Is the CCSD density matrix that of any state? Singlet ozone (O₃) with O1–O2–O3 at 90°, (8e, 7o)

The model geometry, chosen for the singlet, is C2v, with these bond lengths in Å: O1–O2, O2–O3 1.23. Angle: O1–O2–O3 119°. From there the angle O1–O2–O3 is set to 90°. H is the Coulomb Hamiltonian of 8 electrons in the 7 natural orbitals of a ¹A₁ CASSCF/cc-pVDZ solution, with 8 inner orbitals (5 a₁, 3 b₂) kept full. This finite model is defined by its integrals in double precision, and its lower bounds say nothing about the continuum.

Orbitals (C2v labels; main atomic weights):
1 (b₁): π(O–O); O2 2p 69%, O1/O3 2p 30%
2 (a₁): σ(O–O); O2 2p 51%, O1/O3 2p 44%
3 (b₂): σ(O–O); O1/O3 2p 50%, O2 2p 48%
4 (a₂): nonbonding π; O1/O3 2p 100%
5 (b₁): π*(O–O); O1/O3 2p 69%, O2 2p 30%
6 (b₂): σ*(O–O); O1/O3 2p 46%, O2 2p 40%
7 (a₁): σ*(O–O); O1/O3 2p 46%, O2 2p 24%

The determinant Φ with occupations |2222000⟩ lies at −224.1637 hartree. E is H's lowest singlet eigenvalue, in millihartree (mEh) from there, and −E will be called the correlation energy. Which positivity conditions do the CCSD moments break, and does that take the CCSD energy below E?

Energy bounds are rounded outwards (lower ones down, upper ones up), and the Hartree–Fock, MP2, CCSD and CCSD(T) energies towards E. The bounds' gaps, and the percentages that follow, come from the printed numbers.

⟨H⟩ is linear in the one- and two-electron density matrices (the moments), so its minimum under conditions that every state obeys is a lower bound, here certified in interval arithmetic. The minimizing moments are called the optimum. With annihilators a, occupations n = a†a and their total N, ⟨B†B⟩ ≥ 0 for any linear combination B of monomials aa (D), a†a† (Q) or a†a (G). For aaa (T1) or a†aa (T2), the three-electron terms cancel in ⟨B†B + BB†⟩ ≥ 0. The moments are spin-invariant, and obey the sum rules ⟨X(N − 8)⟩ = ⟨XS_z⟩ = 0 for X = 1 or a†a.

Full CI (136 ¹A₁ functions) gives a state Ψ with the leading weights |2222000⟩ 0.806, |2220200⟩ 0.135, |1212110⟩ 0.0098, |2112011⟩ 0.0075, |1122101⟩ 0.0067, |2211101⟩ 0.0055. Ψ proves E ≤ −223.266 and is numerically exact, so a lower bound's gap to that is its own slack. MP2, CCSD (iterated from the CISD amplitudes) and CCSD(T) are floating-point values for the same H, on the restricted Hartree–Fock solution that Φ relaxes to. Its HOMO–LUMO gap is 0.46 hartree. In mEh from Φ, it lies at −6.428, MP2 at −185.750, CCSD at −208.312 and CCSD(T) at −220.287.

The CCSD moments are symmetrized matrix elements between its left (Λ) and right states. They obey the sum rules and give its energy, but since the two states differ, squares need not be positive. Like the optima, they are uncertified. In this selection, n with no arrow counts both spins, and S is an orbital's spin.
rounded mean of | Ψ | CCSD | DQG+T1+T2 | DQG
n₁ | 1.971 | 1.976 | 1.970 | 1.966
n₂ | 1.965 | 1.968 | 1.964 | 1.959
n₃ | 1.955 | 1.960 | 1.954 | 1.946
n₄ | 1.704 | 1.785 | 1.706 | 1.706
n₅ | 0.324 | 0.238 | 0.323 | 0.325
n₆ | 0.043 | 0.038 | 0.044 | 0.053
n₇ | 0.038 | 0.035 | 0.040 | 0.045
a†₅↑a†₅↓a₄↓a₄↑ | −0.337 | −0.297 | −0.335 | −0.339
a†₆↑a†₆↓a₃↓a₃↑ | −0.078 | −0.078 | −0.080 | −0.101
a†₇↑a†₇↓a₂↓a₂↑ | −0.068 | −0.067 | −0.069 | −0.097
S₁·S₅ | −0.012 | −0.011 | −0.012 | −0.009
S₃·S₆ | −0.011 | −0.009 | −0.011 | −0.009

An eigenvalue is the least value of a condition's mean square over B with coefficients of norm 1. For the CCSD moments:
condition | eigenvalue | its operator B
D | −0.00017 | 0.71 a₆↓a₆↑ + 0.69 a₇↓a₇↑ − 0.10 a₅↓a₅↑ + …
Q | −0.00036 | 0.74 a†₄↑a†₄↓ + 0.45 a†₁↑a†₁↓ − 0.33 a†₃↑a†₃↓ + 0.28 a†₅↑a†₅↓ − 0.26 a†₂↑a†₂↓ + …
G | −0.00068 | 0.44 a†₁↑a₅↑ + 0.44 a†₁↓a₅↓ − 0.41 a†₃↑a₆↑ − 0.41 a†₃↓a₆↓ + 0.37 a†₂↑a₇↑ + …
T1 | −0.00027 | 0.55 a₅↓a₅↑a₃↑ − 0.49 a₆↑a₅↓a₁↑ + 0.41 a₆↑a₅↑a₁↓ + 0.39 a₇↑a₅↑a₄↓ − 0.22 a₇↑a₅↓a₄↑ + …
T2 | −0.0012 | 0.50 n₅↓a₅↑ + 0.32 a†₃↑a₆↑a₁↑ + 0.29 a†₅↓a₄↓a₄↑ − 0.25 n₄↓a₅↑ + 0.24 n₆↓a₅↑ + …

CCSD violates Q, for example on orbitals 1 [π(O–O)], 4 [nonbonding π] and 5 [π*(O–O)]. Take B₁ = a†₅↑a†₅↓, B₂ = a†₄↑a†₄↓ and B₃ = a†₁↑a†₅↓.
rounded mean of | Ψ | CCSD
B₁†B₁ = (1−n₅↑)(1−n₅↓) = 1 − n₅↑ − n₅↓ + n₅↑n₅↓ | 0.82446 | 0.86746
B₂†B₂ = (1−n₄↑)(1−n₄↓) = 1 − n₄↑ − n₄↓ + n₄↑n₄↓ | 0.14180 | 0.10172
B₃†B₃ = (1−n₁↑)(1−n₅↓) = 1 − n₁↑ − n₅↓ + n₁↑n₅↓ | 0.00862 | 0.00788
B₁†B₂ = a₅↓a₅↑a†₄↑a†₄↓ = a†₄↑a†₄↓a₅↓a₅↑ | −0.33706 | −0.29697
B₁†B₃ = −(1 − n₅↓)a†₁↑a₅↑ | 0.00106 | −0.00368
B₂†B₃ = a₄↓a₄↑a†₁↑a†₅↓ = a†₁↑a†₅↓a₄↓a₄↑ | −0.00590 | 0.00256
For B = 2B₁ + 6B₂ − B₃, the last column gives ⟨B†B⟩ = 4×0.86746 + 36×0.10172 + 0.00788 − 24×0.29697 + 4×0.00368 − 12×0.00256 = −0.00364, against 0.38838 in Ψ.

CCSD violates G, for example on orbitals 1 [π(O–O)], 3 [σ(O–O)], 5 [π*(O–O)] and 6 [σ*(O–O)]. Take B₁ = a†₅↑a₃↓, B₂ = a†₃↑a₅↓ and B₃ = a†₁↑a₆↓.
rounded mean of | Ψ | CCSD
B₁†B₁ = n₃↓(1−n₅↑) = n₃↓ − n₃↓n₅↑ | 0.82490 | 0.86595
B₂†B₂ = (1−n₃↑)n₅↓ = n₅↓ − n₃↑n₅↓ | 0.00920 | 0.00511
B₃†B₃ = (1−n₁↑)n₆↓ = n₆↓ − n₁↑n₆↓ | 0.00401 | 0.00304
B₁†B₂ = a†₃↓a₅↑a†₃↑a₅↓ = −a†₃↑a†₃↓a₅↓a₅↑ | 0.00757 | 0.00921
B₁†B₃ = a†₃↓a₅↑a†₁↑a₆↓ = −a†₁↑a†₃↓a₆↓a₅↑ | 0.05180 | 0.05041
B₂†B₃ = a†₅↓a₃↑a†₁↑a₆↓ = −a†₁↑a†₅↓a₆↓a₃↑ | 0.00123 | 0.00143
For B = B₁ + 3B₂ − 17B₃, the last column gives ⟨B†B⟩ = 0.86595 + 9×0.00511 + 289×0.00304 + 6×0.00921 − 34×0.05041 − 102×0.00143 = −0.01404, against 0.22535 in Ψ.

CCSD violates T1, for example on orbitals 1 [π(O–O)], 2, 3 [σ(O–O)], 4 [nonbonding π], 5 [π*(O–O)] and 6, 7 [σ*(O–O)]. Take B₁ = a₄↑a₃↑a₁↑, B₂ = a₅↑a₂↑a₁↑, B₃ = a₆↑a₅↑a₄↑ and B₄ = a₇↑a₅↑a₁↑ (braces are anticommutators).
rounded mean of | Ψ | CCSD
{B₁†, B₁} = n₁↑n₃↑n₄↑ + (1−n₁↑)(1−n₃↑)(1−n₄↑) = 1 − n₁↑ − n₃↑ − n₄↑ + n₁↑n₃↑ + n₁↑n₄↑ + n₃↑n₄↑ | 0.822049 | 0.862894
{B₂†, B₂} = n₁↑n₂↑n₅↑ + (1−n₁↑)(1−n₂↑)(1−n₅↑) | 0.144380 | 0.106640
{B₃†, B₃} = n₄↑n₅↑n₆↑ + (1−n₄↑)(1−n₅↑)(1−n₆↑) | 0.002842 | 0.001865
{B₄†, B₄} = n₁↑n₅↑n₇↑ + (1−n₁↑)(1−n₅↑)(1−n₇↑) | 0.004085 | 0.001354
{B₁†, B₂} = [n₁↑ + (1−n₁↑)]a†₃↑a†₄↑a₅↑a₂↑ = a†₃↑a†₄↑a₅↑a₂↑ | 0.001872 | −0.000294
{B₁†, B₃} = [n₄↑ + (1−n₄↑)]a†₁↑a†₃↑a₆↑a₅↑ = a†₁↑a†₃↑a₆↑a₅↑ | −0.039510 | −0.037097
{B₁†, B₄} = [n₁↑ + (1−n₁↑)]a†₃↑a†₄↑a₇↑a₅↑ = a†₃↑a†₄↑a₇↑a₅↑ | 0.025488 | 0.028563
{B₂†, B₃} = −[n₅↑ + (1−n₅↑)]a†₁↑a†₂↑a₆↑a₄↑ = −a†₁↑a†₂↑a₆↑a₄↑ | −0.005463 | −0.000704
{B₂†, B₄} = −[n₁↑n₅↑ − (1−n₁↑)(1−n₅↑)]a†₂↑a₇↑ = (1 − n₁↑ − n₅↑)a†₂↑a₇↑ | 0.007345 | −0.002328
{B₃†, B₄} = [n₅↑ + (1−n₅↑)]a†₄↑a†₆↑a₇↑a₁↑ = a†₄↑a†₆↑a₇↑a₁↑ | −0.002051 | −0.001530
For B = B₁ + 2B₂ + 64B₃ + 55B₄, the last column gives ⟨B†B + BB†⟩ = 0.862894 + 4×0.106640 + 4096×0.001865 + 3025×0.001354 − 4×0.000294 − 128×0.037097 + 110×0.028563 − 256×0.000704 − 220×0.002328 − 7040×0.001530 = −0.046902, against 8.929746 in Ψ.

The lower bounds L are:
conditions | L | gap over −E | seconds
DQ | −905.540 | 306% | 0.05
DQG | −238.900 | 7.0% | 0.09
DQG+T1 | −229.839 | 2.9% | 0.2
DQG+T1+T2 | −224.706 | 0.64% | 0.8
Each comes with an identity ⟨H⟩ − L = a sum of squares, which holds for any moments that obey the sum rules. Split by condition, the certificates found give, in mEh:
certificate | moments | D | Q | G | T1 | T2 | rounding | ⟨H⟩ − L
DQ | Ψ | 186.750 | 495.523 | – | – | – | 0.001 | 682.274
DQ | CCSD | 185.301 | 511.926 | – | – | – | 0.001 | 697.228
DQG | Ψ | 0.712 | 2.708 | 12.213 | – | – | 0.001 | 15.634
DQG | CCSD | 0.576 | 4.850 | 25.162 | – | – | 0.000 | 30.588
DQG+T1 | Ψ | 0.062 | 0.407 | 3.406 | 2.697 | – | 0.001 | 6.573
DQG+T1 | CCSD | 0.019 | 1.083 | 17.335 | 3.090 | – | 0.000 | 21.527
DQG+T1+T2 | Ψ | 0.000 | 0.025 | 0.711 | 0.000 | 0.703 | 0.001 | 1.440
DQG+T1+T2 | CCSD | 0.000 | 0.470 | 5.489 | 0.000 | 10.435 | 0.000 | 16.394

CCSD is at least 14.954 mEh above E (about 6.7% of −E), although no state has its moments. CCSD(T) is at least 2.979 mEh above E (about 1.3% of −E). MP2 is at least 37.516 mEh above E (about 17% of −E).